A conformal image of the disc, of degree 5

The region is the image of |z| < 1 under f = z + z²/6 + z³/9 + z⁴/12 + z⁵/15. Bound the lowest eigenvalue λ of the continuum −∇² with a hard wall.

Bounds are rounded outwards (lower ones down, upper ones up). Gaps and percentages come from the printed bounds.

Here f′ = 1 + z/3 + z²/3 + z³/3 + z⁴/3. As (1 − z)f′ = 1 − 2z/3 − z⁵/3 has a positive real part, f is close-to-convex and so one-to-one (Kaplan). Pulled back to the disc, with z = r exp(iθ), the problem is −∇²ψ = λ|f′|²ψ. The area is π(1 + 1/18 + 1/27 + 1/36 + 1/45) ≤ 1.14260π, so with j = 2.4048255…, Faber–Krahn gives λ ≥ j²/1.14260 ≥ 5.061. The trial state 1 − r² gives λ ≤ 1/(1/6 + 1/216 + 1/540 + 1/1080 + 1/1890) ≤ 5.728. The torsion function solves −∇²w₁ = |f′|² term by term:

source | term of w₁ | ∫source×w₁/π
1 | (1 − r²)/4 | 29/216
r²/9 | (1 − r⁴)/144 | 0.00503
r⁴/9 | (1 − r⁶)/324 | 0.00254
r⁶/9 | (1 − r⁸)/576 | 0.00153
r⁸/9 | (1 − r¹⁰)/900 | 0.00103
2r/3 × cos θ | (r − r³)/12 × cos θ | 1/162
2r³/9 × cos θ | (r − r⁵)/108 × cos θ | 0.00105
2r⁵/9 × cos θ | (r − r⁷)/216 × cos θ | 0.00064
2r⁷/9 × cos θ | (r − r⁹)/360 × cos θ | 0.00043
2r²/3 × cos 2θ | (r² − r⁴)/18 × cos 2θ | 1/486
2r⁴/9 × cos 2θ | (r² − r⁶)/144 × cos 2θ | 0.00042
2r⁶/9 × cos 2θ | (r² − r⁸)/270 × cos 2θ | 0.00028
2r³/3 × cos 3θ | (r³ − r⁵)/24 × cos 3θ | 0.00085
2r⁵/9 × cos 3θ | (r³ − r⁷)/180 × cos 3θ | 0.00019
2r⁴/3 × cos 4θ | (r⁴ − r⁶)/30 × cos 4θ | 1/2700

The last column adds up to m₁ ≤ 0.15686. The disc with the same torsional rigidity πm₁ has a lower level (Kohler-Jobin), so λ ≥ j²/√(8m₁) ≥ 5.1625. Iterate −∇²wₙ₊₁ = |f′|²wₙ exactly, with mₙ = ∫|f′|²wₙ/π and m₀ = area/π. Then wₙ has the energy m₂ₙ₋₁/m₂ₙ, an upper bound, and the variance m₂ₙ₋₂/m₂ₙ − (m₂ₙ₋₁/m₂ₙ)². From below, Payne–Rayner's (∫ψ)² ≥ (4π/λ)∫ψ² gives λ²ⁿ⁺¹ ≥ 4/m₂ₙ, and Temple can use λ₂ ≥ 10.1, twice Faber–Krahn's bound (Krahn–Szegő).

n | m₂ₙ₋₁ | m₂ₙ | variance | Payne–Rayner | Temple | upper | Temple's gap/upper | time so far
1 | 0.1568529 | 0.02879446 | 10.01 | 5.1790 | 3.296 | 5.448 | 40% | 3 ms
2 | 0.005458087 | 0.001040234 | 0.15 | 5.2117 | 5.216 | 5.247 | 0.59% | 10 ms
3 | 0.0001984625 | 3.787217×10⁻⁵ | 0.0060 | 5.2200 | 5.2390 | 5.24033 | 0.025% | 50 ms

The best mixtures of the first two, three and four iterates put λ in [5.226, 5.242], [5.239941, 5.240020] and [5.240010, 5.240012]. Against the last upper bound, Faber–Krahn is 3.4% too low, and Kohler-Jobin 1.5%.